Whole electrons as constraints: doublet AuC as its bond stretches, (11e, 8o)

The bond length is set to r = 1.86, 3.2, 3.7 and 4.6 Å. At each point H is the Coulomb Hamiltonian of 11 electrons in the 8 active orbitals of a ²B₁ CASSCF/def2-TZVP (core potential on Au) solution, with 7 inner orbitals (4 a₁, 1 a₂, 1 b₁, 1 b₂) kept full. This finite model is defined by its integrals in double precision, and its lower bounds say nothing about the continuum.

The active orbitals are rotated to diagonalize their Löwdin population on one side of the bond, A (Au), assigned to A if that exceeds ½, and made natural within each side. At 4.6 Å, A has orbitals 1, 2, 3 and 4 of these (C2v labels):
1 (b₁): Au 5dπ
2 (b₂): Au 5dπ
3 (a₁): Au 5dσ
4 (a₁): Au 6sσ
5 (a₁): C 2sσ
6 (a₁): C 2pσ
7 (b₁): C 2pπ
8 (b₂): C 2pπ

E(r) is H's lowest doublet eigenvalue, in millihartree (mEh) from −172.548 hartree, and the stretching energy is E(4.6 Å) − E(1.86 Å). Do the density-matrix lower bounds share out fractions of an electron, and what does it buy to forbid that?

Energy bounds are rounded outwards (lower ones down, upper ones up). The gaps and percentages that follow come from the printed numbers.

⟨H⟩ is linear in the one- and two-electron density matrices (the moments), so its minimum under conditions that every state obeys is a lower bound, here certified in interval arithmetic. The minimizing moments are called the optimum. With annihilators a, occupations n = a†a and their total N, ⟨B†B⟩ ≥ 0 for any linear combination B of monomials aa (D), a†a† (Q) or a†a (G). For aaa (T1) or a†aa (T2), the three-electron terms cancel in ⟨B†B + BB†⟩ ≥ 0. T2′ is ⟨B†B + CC†⟩ ≥ 0, where C is of type a†aa and B adds single annihilators to it. The moments are averaged over the doublet (Ψ's below, too), and obey the sum rules ⟨S²⟩ = 3/4 and ⟨X(N − 11)⟩ = 0 for X = 1 or a†a.

A count K, meaning a sum of occupations with integer coefficients, has integer eigenvalues, so ⟨(K − j)(K − j − 1)⟩ ≥ 0 for every whole j. This cut is linear in the moments. It says that if ⟨K⟩ has the fractional part f, then K's variance is at least f(1 − f), where G only asks for 0.

Full CI gives a numerically exact trial state Ψ, and a stretching energy of 52.65 mEh. Each lower bound below is followed by its gap to the trial energy, as a share of that. N_A counts the active electrons on A, and is listed by its mean and variance (rounded and uncertified).
r | E ≤ | N_A in Ψ | E ≥ by DQG | its N_A | E ≥ by DQG+T1+T2′ | its N_A
1.86 Å | −0.242 | 6.631, 0.440 | −11.35 (21%) | 6.622, 0.400 | −1.514 (2.4%) | 6.629, 0.428
3.2 Å | 47.888 | 6.978, 0.060 | 35.55 (23%) | 6.977, 0.061 | 47.741 (0.28%) | 6.978, 0.060
3.7 Å | 51.211 | 6.994, 0.019 | 39.74 (22%) | 6.992, 0.024 | 51.152 (0.11%) | 6.994, 0.019
4.6 Å | 52.408 | 6.999, 0.002 | 42.03 (20%) | 6.999, 0.004 | 52.401 (0.013%) | 6.999, 0.002
At 4.6 Å neither optimum clearly breaks the cut for N_A, but other counts can still be too sharp.

At 4.6 Å, Ψ has the leading weights |22212110⟩ 0.9746, |22210112⟩ 0.0231, |22202210⟩ 0.0013, |22222010⟩ 0.0008 (digits are occupations), and the mean occupations 2.00, 2.00, 2.00, 1.00, 1.95, 1.00, 1.00, 0.05. The DQG optimum has 2.00, 2.00, 2.00, 1.00, 1.89, 0.98, 0.99, 0.15. A search over coefficients 0 and ±1 now adds, at first one at a time, cuts that are violated by over 0.001 (n with no arrow counts both spins). Each line describes the optimum under the cuts above it, only the first few are shown, and a sum marked ≈ was taken before rounding. From DQG, each line's cut is the best of up to six tried.

From DQG, where E ≥ 42.03:
K = n₄↑ + n₆↑ − n₇↓ has the mean 0.499 + 0.489 − 0.493 ≈ 0.495 and, from its terms' variances and covariances, the variance 0.250 + 0.250 + 0.250 + 2(−0.230 − 0.121 + 0.079) ≈ 0.205, below 0.495×0.505 = 0.250 (in Ψ, 0.500 and 0.250). Imposing ⟨K(K − 1)⟩ ≥ 0 gives E ≥ 42.08, with 0.5% of the gap closed.
K = n₄↑ + n₅↑ + n₇ + n₈↑ has the mean 2.498 and the variance 0.185, below 0.498×0.502 = 0.250 (in Ψ, 2.500 and 0.250). Imposing ⟨(K − 2)(K − 3)⟩ ≥ 0 gives E ≥ 43.51, with 14% of the gap closed so far.
K = n₁↑ + n₄↑ + n₅↑ − n₅↓ has the mean 1.501 and the variance 0.214, below 0.501×0.499 = 0.250 (in Ψ, 1.500 and 0.250). Imposing ⟨(K − 1)(K − 2)⟩ ≥ 0 gives E ≥ 44.35, with 22% of the gap closed so far.
K = n₂↑ + n₅↑ + n₆↓ − n₅↓ has the mean 1.489 and the variance 0.225, below 0.489×0.511 = 0.250 (in Ψ, 1.500 and 0.250). Imposing ⟨(K − 1)(K − 2)⟩ ≥ 0 gives E ≥ 46.01, with 38% of the gap closed so far.
K = n₅↑ + n₇↓ − n₅↓ has the mean 0.480 and the variance 0.227, below 0.480×0.520 = 0.250 (in Ψ, 0.500 and 0.250). Imposing ⟨K(K − 1)⟩ ≥ 0 gives E ≥ 48.82, with 65% of the gap closed so far.

At 3.2 Å, the orbitals are 1 [Au 5dπ, b₁], 2 [Au 5dπ, b₂], 3 [Au 5dσ, a₁], 4 [Au 6sσ, a₁], 5 [C 2sσ, a₁], 6 [C 2pσ, a₁], 7 [C 2pπ, b₁] and 8 [C 2pπ, b₂], with the first 4 on A. Ψ has the leading weights |22212110⟩ 0.916, |22202210⟩ 0.038, |22210112⟩ 0.021, |22222010⟩ 0.017, and the mean occupations 2.00, 2.00, 2.00, 0.98, 1.95, 1.02, 1.00, 0.05. The DQG optimum has 2.00, 2.00, 2.00, 0.98, 1.89, 1.01, 0.98, 0.15.

From DQG, where E ≥ 35.55:
K = n₄↑ + n₆↑ − n₇↓ has the mean 0.490 + 0.503 − 0.489 ≈ 0.504 and, from its terms' variances and covariances, the variance 0.250 + 0.250 + 0.250 + 2(−0.229 − 0.121 + 0.076) ≈ 0.202, below 0.504×0.496 = 0.250 (in Ψ, 0.501 and 0.252). Imposing ⟨K(K − 1)⟩ ≥ 0 gives E ≥ 36.13, with 4.7% of the gap closed.
K = n₂↑ + n₃↑ + n₄↑ + n₅↑ + n₈↑ has the mean 3.521 and the variance 0.216, below 0.521×0.479 = 0.250 (in Ψ, 3.489 and 0.250). Imposing ⟨(K − 3)(K − 4)⟩ ≥ 0 gives E ≥ 36.95, with 11% of the gap closed so far.
K = n₅↑ + n₇↓ − n₅↓ has the mean 0.453 and the variance 0.222, below 0.453×0.547 = 0.248 (in Ψ, 0.500 and 0.253). Imposing ⟨K(K − 1)⟩ ≥ 0 gives E ≥ 40.16, with 37% of the gap closed so far.
K = n₄↑ + n₅↑ − n₅↓ has the mean 0.491 and the variance 0.231, below 0.491×0.509 = 0.250 (in Ψ, 0.490 and 0.252). Imposing ⟨K(K − 1)⟩ ≥ 0 gives E ≥ 40.51, with 40% of the gap closed so far.
K = n₅↑ + n₆↓ − n₅↓ has the mean 0.4989 and the variance 0.2433, below 0.4989×0.5011 = 0.2500 (in Ψ, 0.5105 and 0.2541). Imposing ⟨K(K − 1)⟩ ≥ 0 gives E ≥ 40.67, with 41% of the gap closed so far.

The lower bounds after up to 46 such cuts each (at most 12 a round), with the share of each gap that the cut for N_A alone closes, and that all of them close (– if the search found none violated by over 0.001 at the start, or there was no gap):
r | DQG and cuts | N_A alone | all cuts | DQG+T1+T2′ and cuts | N_A alone | all cuts
1.86 Å | −10.92 (20%) | – | 3.9% | −1.514 (2.4%) | – | –
3.2 Å | 40.70 (14%) | – | 42% | 47.741 (0.28%) | – | –
3.7 Å | 46.16 (9.6%) | – | 56% | 51.152 (0.11%) | – | –
4.6 Å | 49.21 (6.1%) | – | 69% | 52.401 (0.013%) | – | –

At 4.6 Å, DQG with cuts (14 s, the whole search included) is still looser than DQG+T1+T2′ without (4.0 s). In this orbital space the stretching energy is at least 42.03 − (−0.242) = 42.272 mEh by DQG, and at least 52.401 − (−0.242) = 52.643 by DQG+T1+T2′.